The Neumann gap of an undecomino

· · A · · · ·
· · B C D E F
G H I · · · ·
J K · · · · ·

With ∂ψ/∂n = 0 on the boundary of these 11 unit squares, the continuum −∇² has λ₁ = 0. Bound λ₂. Does the Payne–Weinberger bound for convex regions survive?

Bounds are rounded outwards (lower ones down, upper ones up). Widths and ratios come from the printed bounds.

Let m be the mean of ψ on a square. Over adjacent pairs, Σ(m − m′)² ≤ ∫|∇ψ|², and the variance within the squares is at most ∫|∇ψ|²/π². Adding the variances between and within them gives 1/λ₂ ≤ 1/a + 1/π², where a is the gap of the squares' graph Laplacian.

Dropping JK leaves a tree. Join every pair of squares by its path. By Cauchy–Schwarz, 11/a is at most the largest total length of the paths through one link.

link | smaller side | sizes | each side's summed distances to it | total length
BI | GHIJK | 5, 6 | 8, 11 | 5×6 + 6×8 + 5×11 = 133
BC | CDEF | 4, 7 | 6, 14 | 4×7 + 7×6 + 4×14 = 126
HI | GHJK | 4, 7 | 4, 17 | 4×7 + 7×4 + 4×17 = 124
CD | DEF | 3, 8 | 3, 21 | 3×8 + 8×3 + 3×21 = 111
DE | EF | 2, 9 | 1, 29 | 2×9 + 9×1 + 2×29 = 85
GH | GJ | 2, 9 | 1, 25 | 2×9 + 9×1 + 2×25 = 77
EF | F | 1, 10 | 0, 38 | 10 + 38 = 48
GJ | J | 1, 10 | 0, 34 | 10 + 34 = 44
HK | K | 1, 10 | 0, 27 | 10 + 27 = 37
AB | A | 1, 10 | 0, 23 | 10 + 23 = 33

So a ≥ 11/133 and λ₂ ≥ 0.0820. The full Laplacian has the diagonal (1, 3, 2, 2, 2, 1, 2, 3, 2, 2, 2). With 0.111 taken off it, the pivots are 0.889, 1.76, 1.32, 1.13, 1.01, −0.105, 1.89, 2.36, 1.70, 1.21, 0.0063. Only F's is negative, so a > 0.111 and λ₂ ≥ 0.109. From above, try a bilinear ψ with these corner values:

  ·   ·   0   0   ·   ·   ·   ·
  ·   ·  −1   1   9  16  21  23
−14 −12  −6  −1   9  16  21  23
−14 −13 −10  −6   ·   ·   ·   ·
−14 −13 −13   ·   ·   ·   ·   ·

Summed from A to K, ∫|∇ψ|² = (10 + 156 + 496 + 294 + 150 + 24 + 16 + 168 + 244 + 6 + 36)/6 = 800/3, ∫ψ² = (4 + 186 + 976 + 5772 + 12396 + 17436 + 6328 + 3864 + 1312 + 6564 + 5418)/36 = 15064/9 and ∫ψ = 3/4. Without its mean, ψ gives λ₂ ≤ 0.160. On triangles of diameter h, Crouzeix–Raviart elements with Liu's correction, and conforming linear ones, give these lower and upper bounds:

h | edges | lower | upper | width/upper | time
1 | 77 | 0.128 | 0.160 | 20% | 10 ms
1/2 | 286 | 0.136 | 0.149 | 8.7% | 20 ms
1/4 | 1100 | 0.1398 | 0.1449 | 3.5% | 30 ms
1/8 | 4312 | 0.1413 | 0.1433 | 1.4% | 0.2 s (also bounding λ₃ to λ₆)

The farthest corners are 7 apart across and 3 in height. For a convex region, Payne and Weinberger would give λ₂ ≥ π²/58 = 0.170. Here that is false: it is 1.19 times the upper bound 0.1433, and the bilinear trial state already refutes it.